Temple's bound with a proved gap for a 15-site piece of the square lattice in the Hubbard model

The sites, with one orbital each, lie on a square grid:

     1   2
 3   4   5       6   7
 8   9  10  11  12  13
            14  15

The 19 nearest-neighbour bonds are 1–2, 3–4–5, 6–7, 8–9–10–11–12–13, 14–15, 1–4, 2–5, 3–8, 4–9, 5–10, 6–12, 7–13, 11–14 and 12–15. The Hamiltonian is H = −t Σ hᵢⱼ + U Σ nᵢ↑nᵢ↓, where hᵢⱼ = Σσ (c†ᵢσ cⱼσ + h.c.) hops along a bond. Here t = 1 and U = 3, so energies are in units of t.

With five electrons and total spin 1/2, this finite lattice model has 27,300 multiplets, with energies E₀ ≤ E₁ ≤ …. We bound E₀ from both sides, using only products of the Hamiltonian with vectors.

Bounds are rounded outwards: lower ones (including Temple's ρ) down, and upper ones (the mean energies) up. Differences and percentages come from the printed numbers.

Temple's inequality says that a state with mean energy m and variance σ² gives E₀ ≥ m − σ²/(ρ − m), provided that m < ρ ≤ E₁. It follows from ⟨(H − E₀)(H − ρ)⟩ ≥ 0. A Ritz value for E₁ is an upper bound, so it can't serve as ρ. But the repulsion is positive, so no level Eⱼ falls as U grows, and at U = 0 all are known. The one-electron levels are ±2.7651, ±2.4495, ±1.5344, ±1.4142, ±1 and 0 (five times). Listing their occupations from the lowest up, the free doublets begin:

level | occupations | energy
E₀ | 221 | −11.9636
E₁ | 2201 | −11.8434
E₂ | 22001 | −11.4292
E₃ | 212 | −11.0485
E₄–E₅ | 2111 | −10.9283

The free E₁ gives ρ = −11.844, but at U = 3 the best trial state has m = −11.0449141, which is above it. So start from E₄ ≥ −10.929 and raise U in steps, with the start and the steps planned from the numerical low spectrum up to the final U. Eⱼ ≥ x means that at most j levels lie below x, so finding i of them in a window under x leaves at most j − i below the window, there and at all larger U. Residuals verify each value to 10⁻⁴ (0.5 s in all, without the planning).

U | known | eigenvalues found below that | conclusion
0.25 | E₄ ≥ −10.929 | −10.9403 | E₃ ≥ −10.941
1.25 | E₃ ≥ −10.941 | −10.9531 | E₂ ≥ −10.954
3 | E₂ ≥ −10.954 | −10.9761 | E₁ ≥ −10.977

So ρ = −10.977 is valid at U = 3, whereas such a chain from E₂ or E₃ is estimated to end near −11.44 or −11.08. The trial states are Lanczos vectors grown from the free ground doublet, which has Σ⟨nᵢ↑nᵢ↓⟩ = 2×0.0089 + 2×0.0047 + 0.0756 + 4×0.0267 + 0.0210 + 0.0294 + 0.0545 + 0.1016 + 0.0203 + 0.0182 = 0.4546, and so m ≈ −11.9636 + 3×0.4546. The tridiagonal matrix begins with −10.60, −2.78, −0.97, 2.62, −0.22 on its diagonal and 1.75, 3.05, 5.67, 5.26 beside it. Lehmann's bound is Temple's for the vector of the same Krylov space that makes it highest. Widths are shares of the 0.446 that m gains in all.

Lanczos steps | m ≥ E₀ | σ² | ρ − m | Temple | width | Lehmann | width
0 | −10.599 | 3.07 | −0.378 | no bound | – | no bound | –
1 | −10.974 | 0.408 | −0.003 | no bound | – | no bound | –
2 | −11.0199 | 0.160 | 0.0429 | −14.8 | 848% | −13.86 | 637%
3 | −11.0358 | 0.0431 | 0.0588 | −11.77 | 165% | −11.58 | 122%
4 | −11.0411 | 0.01981 | 0.0641 | −11.36 | 72% | −11.24 | 45%
6 | −11.044 | 0.00275 | 0.067 | −11.086 | 9.4% | −11.069 | 5.6%
8 | −11.0445 | 0.00120 | 0.0675 | −11.063 | 4.1% | −11.0514 | 1.5%
10 | −11.04478 | 0.000392 | 0.06778 | −11.0506 | 1.3% | −11.0471 | 0.52%
12 | −11.04486 | 0.000143 | 0.06786 | −11.0470 | 0.48% | −11.04568 | 0.18%
15 | −11.04490 | 0.000036 | 0.06790 | −11.04544 | 0.12% | −11.04511 | 0.047%
20 | −11.0449141 | 0.0000019 | 0.0679141 | −11.044943 | 0.0065% | −11.044927 | 0.0029%

Taking E₀ ≈ −11.0449141, after four steps the upper bound is off by 0.0038 and Temple's by 0.32. The inequality allows the admixed states to sit at ρ, 0.0679 above E₀, while their typical excitation energy σ²/(m − E₀) is 0.01981/0.0038 ≈ 5.2. Temple's last bound is −11.044943, and Lehmann's best gives −11.044927 ≤ E₀ ≤ −11.0449141. This doublet is nondegenerate, with the next at least 0.0679141 higher.